Ground-state bootstrap of a chain of double wells

On the whole of ℝ⁴, with ħ = 1, H = 0.125p_x² + 0.5p_y² + 0.5p_z² + 0.5p_w² + V and
  V = −(x² + y² + z² + w²) + (x⁴ + y⁴ + z⁴ + w⁴) + 0.5(y² − z²)² + (x²y² + z²w²).
Bound the ground energy E₀ on both sides.

Bounds, including derived ones, are rounded outwards (lower ones down, upper ones up). Widths and growth factors come from the printed numbers.

Expanded, V = x⁴ + x²y² + 1.5y⁴ − y²z² + 1.5z⁴ + z²w² + w⁴ − x² − y² − z² − w². The ground state is invariant under w → −w, z → −z, y → −y and x → −x. The partial derivatives of V are
  V_x = 4x³ + 2xy² − 2x
  V_y = 2x²y + 6y³ − 2yz² − 2y
  V_z = −2y²z + 6z³ + 2zw² − 2z
  V_w = 2z²w + 4w³ − 2w
Stationarity, ⟨[H, O]⟩ = 0, gives
  O = xp_x: ⟨p_x²⟩ = 16⟨x⁴⟩ + 8⟨x²y²⟩ − 8⟨x²⟩
  O = yp_y: ⟨p_y²⟩ = 2⟨x²y²⟩ + 6⟨y⁴⟩ − 2⟨y²z²⟩ − 2⟨y²⟩
  O = zp_z: ⟨p_z²⟩ = −2⟨y²z²⟩ + 6⟨z⁴⟩ + 2⟨z²w²⟩ − 2⟨z²⟩
  O = wp_w: ⟨p_w²⟩ = 2⟨z²w²⟩ + 4⟨w⁴⟩ − 2⟨w²⟩
So E₀ = ⟨ε⟩, with ε = 3x⁴ + 3x²y² + 4.5y⁴ − 3y²z² + 4.5z⁴ + 3z²w² + 3w⁴ − 2x² − 2y² − 2z² − 2w².

Every state has ⟨O†O⟩ ≥ 0, and the ground state also has ⟨O†[H, O]⟩ ≥ 0, as O cannot lower its energy. For O = ∂_x + W, with a polynomial W, these are ⟨P⟩ ≥ 0 and ⟨N⟩ ≥ 0, where
  P = 4xV_x + W² − W_x, N = ½V_xx − 2WV_x + 0.125W_x² + 0.5W_y² + 0.5W_z² + 0.5W_w², and likewise in the other variables, with their own ⟨p²⟩ from above as the first term of P.

From below:
  O = ∂_x + 1.4x: P₁ = 16x⁴ + 8x²y² − 6.04x² − 1.4
  O = ∂_y + 0.9y: P₂ = 2x²y² + 6y⁴ − 2y²z² − 1.19y² − 0.9
  O = ∂_z + z: P₃ = −2y²z² + 6z⁴ + 2z²w² − z² − 1
  O = ∂_w + w: P₄ = 2z²w² + 4w⁴ − w² − 1
  ε − 0.125P₁ − 0.5P₂ − 0.5P₃ − 0.5P₄ = x⁴ + x²y² + 1.5y⁴ − y²z² + 1.5z⁴ + z²w² + w⁴ − 1.245x² − 1.405y² − 1.5z² − 1.5w² + 1.625
This equals 0.24 + vᵀGv, where the positive pivots of G's Gaussian elimination show that it is a sum of squares:
  v = (w², z², y², x², 1), G = [1, 0.5, 0, 0, −0.75; 0.5, 1.5, −0.5, 0, −0.75; 0, −0.5, 1.5, 0.5, −0.7025; 0, 0, 0.5, 1, −0.6225; −0.75, −0.75, −0.7025, −0.6225, 1.385], pivots ≈ 1.0, 1.3, 1.3, 0.81, 0.043
Hence E₀ ≥ 0.24.

From above:
  O = ∂_x + 4x: N₅ = −32x⁴ − 16x²y² + 22x² + y² + 1
  O = ∂_y + 3.5y: N₆ = −14x²y² − 42y⁴ + 14y²z² + x² + 23y² − z² + 5.125
  O = ∂_z + 3.4z: N₇ = 13.6y²z² − 40.8z⁴ − 13.6z²w² − y² + 22.6z² + w² + 4.78
  O = ∂_w + 2.7w: N₈ = −10.8z²w² − 21.6w⁴ + z² + 16.8w² + 2.645
  −ε − 0.097N₅ − 0.12N₆ − 0.13N₇ − 0.16N₈ = 0.104x⁴ + 0.232x²y² + 0.54y⁴ − 0.448y²z² + 0.804z⁴ + 0.496z²w² + 0.456w⁴ − 0.254x² − 0.727y² − 0.978z² − 0.818w² − 1.7566
This equals −2.7 + vᵀGv:
  v = (w², z², y², x², 1), G = [0.456, 0.248, 0, 0, −0.409; 0.248, 0.804, −0.224, 0, −0.489; 0, −0.224, 0.54, 0.116, −0.3635; 0, 0, 0.116, 0.104, −0.127; −0.409, −0.489, −0.3635, −0.127, 0.9434], pivots ≈ 0.46, 0.67, 0.47, 0.075, 0.027
Hence E₀ ≤ 2.7.

Give weight 1 to x, y, z and w and weight 2 to each momentum. Both conditions, for all O up to a total weight, and stationarity, for products of two such O, form a semidefinite program in the moments. Its least and greatest ⟨H⟩ bound E₀, and its duals are checked exactly. The width between the bounds is relative to the zero-point energy, E₀ − min V ≈ 2.10.

constraints | free moments | lower | upper | width | seconds
⟨V⟩ with position moments only | 14 | −0.6667 | none | — | 0.09
weight 2, without ⟨O†[H, O]⟩ ≥ 0 | 14 | 0.28 | none | — | 0.1
weight 2 (19 operators) | 14 | 0.28 | 2.65 | 1.1 | 0.2
weight 3 (55 operators) | 40 | 1.414 | 1.70 | 0.14 | 0.6
weight 4 (140 operators) | 93 | 1.43802 | 1.4477 | 0.0046 | 3
weight 5 (316 operators) | 205 | 1.4383083 | 1.438363 | 2.6×10⁻⁵ | 23

Trial states give E₀ ≤ 1.4474 (Hartree product) and E₀ ≤ 1.4383154 (15 oscillator states a variable). The bootstrap's upper bound passes the first at weight 5.

With constraints left out at weight 4, each bound's distance from the opposite end of the best interval, [1.4383083, 1.4383154], grows by the factor in brackets:

restriction | lower | upper
no product of two momenta | 1.4364 (×6.5) | 1.451 (×1.4)
no O above weight 2 mixes three variables | 1.43801 (×1.0) | 1.4483 (×1.1)
⟨O†[H, O]⟩ ≥ 0 only to weight 3, stationarity kept | 1.414 (×82) | 1.70 (×28)
⟨O†O⟩ only to weight 3 | 1.416 (×76) | 1.57 (×14)
no O of weight 4 acts on x | 1.4340 (×15) | 1.506 (×7.2)

The same constraints bound other means. The further columns are uncertified.

mean of | certified at weight 4 | a loose optimum at weight 2, without ⟨O†[H, O]⟩ ≥ 0 | Hartree product state
x² | [0.2465, 0.2520] | 0.3571 | 0.25
y² | [0.3128, 0.3177] | 0.53 | 0.31
z² | [0.3066, 0.3110] | 0.51 | 0.31
w² | [0.3451, 0.3490] | 0.50 | 0.35
x²y² | [0.0724, 0.0754] | 0.19 | 0.078
z²w² | [0.0992, 0.1025] | 0.25 | 0.11
y²w² | [0.1072, 0.1114] | 0.26 | 0.11
x⁴ | [0.1545, 0.1577] | 0.1275 | 0.15
p_x² | [1.089, 1.103] | 0.70 | 1.10

The loose optimum has ⟨x⁴⟩/⟨x²⟩² = 1.00, as if |x| took a single value, while the true ratio is in [2.43, 2.60]. The covariance of x² and y² is in [−0.0077, −0.0017], so they are anticorrelated. O = x − 0.17x³ − 0.02xy² has zero mean, ⟨O[H, O]⟩ ≤ 0.0973 and ⟨O²⟩ ≥ 0.1954, so E₁ − E₀ ≤ 0.498 (diagonalization gives 0.485).